Choosing moments to bound the energy of an eight-dot piece of the triangular lattice in the extended Hubbard model

The dots, with one orbital each, lie on a triangular grid:

 1   2       3
   4   5   6   7
     8

The 11 nearest-neighbour bonds are 1–2, 4–5–6–7, 1–4, 2–4, 2–5, 3–6, 3–7, 4–8 and 5–8. The Hamiltonian is H = −t Σ hᵢⱼ + U Σ nᵢ↑nᵢ↓ + Σ Vᵢⱼnᵢnⱼ, where hᵢⱼ = Σσ (c†ᵢσ cⱼσ + h.c.) hops along a bond. Here t = 1 and U = 8, so energies are in units of t. The last sum has each pair of dots once. At r spacings apart, Vᵢⱼ is 2/r rounded to 0.01.

E₀ is the lowest energy of this finite lattice model with 10 electrons. Which of nine families of constraints raise a lower bound on it most cheaply?

Bounds are rounded outwards (lower ones down, upper ones up), and in the table of candidates, shares between 1.5% and 2% are rounded down. Unless stated otherwise, gaps and percentages come from the printed numbers.

The one-electron levels are −3.054, −2.022, −0.641, 0.259, 1 (twice), 1.479 and 1.979, so 10 free electrons leave an open shell, with two in the two orbitals at 1, at a total of −8.92. With the interaction, the best determinant found, with Sᶻ = 1, gives E₀ ≤ 66.28502, and a Lanczos vector of spin 1 over 3136 determinants gives E₀ ≤ 65.68284. Their difference, 0.60218, serves as the correlation energy.

A ground state makes the matrix ⟨A†B⟩ positive semidefinite for A, B in any list of operators, and has ⟨A†(Σnᵢ − 10)⟩ = 0, so the least ⟨H⟩ under these conditions is a lower bound. The first list has 1, cᵢσ, nᵢ, nᵢ↑nᵢ↓, cᵢ↑cᵢ↓, the spins Sᵢ and their adjoints. Averaging over spin rotations leaves 212 unknown moments, and the bound is 61.58231. No state has the optimal moments found. They make dot 4 empty, single and double with probabilities p₀ = 0.000, p₁ = 1.000 and p₂ = 0.000, for which Cauchy–Schwarz limits √(⟨h₁₄⟩² + ⟨h₂₄⟩² + ⟨h₄₅⟩² + ⟨h₄₈⟩²) to √(8p₁)(√p₀ + √p₂) = 0.00, yet they have √(0.786² + 0.644² + 0.586² + 1.382²) = 1.81.

At dot 2 the equations of motion are
  [c₂↑, H] = −c₁↑ − c₄↑ − c₅↑ + 8n₂↓c₂↑ + φc₂↑,
  [n₂↓c₂↑, H] = 8n₂↓c₂↑ + φn₂↓c₂↑ − (n₂↓c₁↑ − S⁻₂c₁↓ + c†₁↓c₂↑c₂↓) − (n₂↓c₄↑ − S⁻₂c₄↓ + c†₄↓c₂↑c₂↓) − (n₂↓c₅↑ − S⁻₂c₅↓ + c†₅↓c₂↑c₂↓),
where φ = 2n₁ + 2n₄ + 2n₅ + 1.15n₆ + … is the potential of the other dots.
They suggest some of these nine candidates, each taken together with adjoints, spin-rotated images and i ↔ j:
- Hubbard operators: nᵢ↓cᵢ↑ on the 8 dots
- bond hops: c†ᵢσ cⱼσ′ on the 11 bonds
- bond pairs: cᵢσ cⱼσ′ on the 11 bonds
- spin-dressed electrons: Sᶻᵢcⱼ↑ + S⁻ᵢcⱼ↓ on the 11 bonds
- pair-dressed holes: c†ⱼ↓cᵢ↑cᵢ↓ on the 11 bonds
- spin-3/2 operators: S⁺ᵢcⱼ↓ on the 11 bonds
- spin twists: Sᵢ×Sⱼ on the 11 bonds
- distant charge dressings: nᵢcₖ↑ on the 8 pairs i, k two bonds apart
- two-site density matrices: ρ ⪰ 0 on the 11 bonds

Each round tries every candidate left. The table gives the share of the remaining gap that it closes, and in brackets the moments that it adds. Of those that close at least 2% and a third of the round's largest share, the best per added moment is kept. A row ends when its family is kept. We stop after six rounds. Figures for sets whose bounds aren't printed use unrounded values.

candidate | round 1 | round 2 | round 3 | round 4 | round 5 | round 6
Hubbard operators | 61% (84) | 55% (51)
bond hops | 78% (390) | 70% (368) | 43% (368)
bond pairs | 45% (198) | 26% (176) | 1.9% (176) | 18% (112)
spin-dressed electrons | 0% (363) | 23% (330) | 49% (438) | 46% (384) | 41% (384)
pair-dressed holes | 32% (330) | 9% (308) | 8% (440) | 7% (384) | 6% (364) | 14% (630)
spin-3/2 operators | 0% (284) | 5% (262) | 1% (262) | 1% (208) | 1% (208) | 4% (124)
spin twists | 0% (55) | 8% (55) | 1% (55) | 4% (165) | 5% (165) | 4% (121)
distant charge dressings | 10% (219) | 7% (219) | 15% (285) | 6% (240) | 4% (240) | 8% (502)
two-site density matrices | 32% (33)

round | added | moments | largest block | seconds for the kept set | E₀ ≥ | gap/correlation energy
1 | two-site density matrices | 245 | 16 | 0.2 | 62.90484 | 461%
2 | Hubbard operators | 296 | 16 | 0.2 | 64.44633 | 205%
3 | bond hops | 664 | 38 | 0.5 | 64.97612 | 117%
4 | bond pairs | 776 | 38 | 0.6 | 65.10240 | 96%
5 | spin-dressed electrons | 1160 | 38 | 1.1 | 65.33758 | 57%
6 | pair-dressed holes | 1790 | 60 | 2.2 | 65.38440 | 50%

The spin-dressed electrons work together with the two-site density matrices: they raise the bound by under 0.001 in round 1, but by 0.651 in round 2. Once the two-site density matrices are in, the gain from pair-dressed holes falls from 1.304 to 0.249. Leaving one family out of the final set multiplies its gap by 1.01 (two-site density matrices), 1.53 (Hubbard operators), 1.85 (bond hops), 1.08 (bond pairs), 1.82 (spin-dressed electrons) and 1.16 (pair-dressed holes).

Here are some uncertified moments of the optima found, beside the trial state's. Some spin correlations are left out.

moment | round 1 | round 2 | round 6 | trial state
⟨n₁⟩ | 1.585 | 1.684 | 1.563 | 1.599
⟨n₂⟩ | 1.050 | 1.110 | 1.131 | 1.127
⟨n₃⟩ | 1.297 | 1.248 | 1.305 | 1.316
⟨n₄⟩ | 1.009 | 1.003 | 0.998 | 0.963
⟨n₅⟩ | 0.980 | 0.941 | 1.002 | 1.020
⟨n₁↑n₁↓⟩ | 0.584 | 0.685 | 0.566 | 0.602
⟨n₂↑n₂↓⟩ | 0.070 | 0.136 | 0.157 | 0.151
⟨n₃↑n₃↓⟩ | 0.299 | 0.252 | 0.305 | 0.317
⟨n₄↑n₄↓⟩ | 0.066 | 0.105 | 0.122 | 0.115
⟨n₅↑n₅↓⟩ | 0.043 | 0.085 | 0.097 | 0.096
⟨h₁₂⟩ | 0.625 | 0.516 | 0.532 | 0.494
⟨h₁₄⟩ | 0.758 | 0.676 | 0.841 | 0.891
⟨h₂₄⟩ | 0.724 | 0.635 | 0.415 | 0.374
⟨h₂₅⟩ | 0.973 | 0.828 | 0.751 | 0.735
⟨h₃₆⟩ | 0.780 | 0.691 | 0.436 | 0.385
⟨S₁·S₂⟩ | – | – | 0.020 | 0.045
⟨S₁·S₄⟩ | – | – | −0.113 | −0.121
⟨S₂·S₄⟩ | – | – | −0.002 | 0.018
⟨S₂·S₅⟩ | – | – | −0.283 | −0.318

The mean occupations per one-electron orbital, each rounded on its own, are:

level | round 1 | round 2 | round 6 | trial state
−3.054 | 1.997 | 1.949 | 1.868 | 1.849
−2.022 | 1.974 | 1.962 | 1.917 | 1.912
−0.641 | 1.988 | 1.908 | 1.859 | 1.821
0.259 | 1.933 | 1.538 | 1.608 | 1.606
1.000 | 0.853 | 1.021 | 1.018 | 1.047
1.479 | 0.352 | 0.371 | 0.362 | 0.269
1.979 | 0.050 | 0.230 | 0.350 | 0.448

With the multipliers checked in interval arithmetic, the families kept give 65.38440 ≤ E₀ ≤ 65.68284. For other values of U, here is the bracket with the first list and Hubbard operators, and the share of it that one more family closes.

U | 1 | 2 | 4 | 16
E₀ ≤ | 43.361 | 47.430 | 54.860 | 82.735
E₀ ≥ | 42.568 | 46.681 | 53.931 | 80.648
bond hops | 87% | 89% | 70% | 52%
bond pairs | 73% | 61% | 20% | 11%
spin-dressed electrons | 10% | 3% | 14% | 70%
pair-dressed holes | 4% | 1% | 6% | 6%
spin-3/2 operators | 0% | 0% | 0% | 0%
spin twists | 0% | 0% | 0% | 0%
distant charge dressings | 65% | 66% | 43% | 8%
two-site density matrices | 32% | 18% | 11% | 58%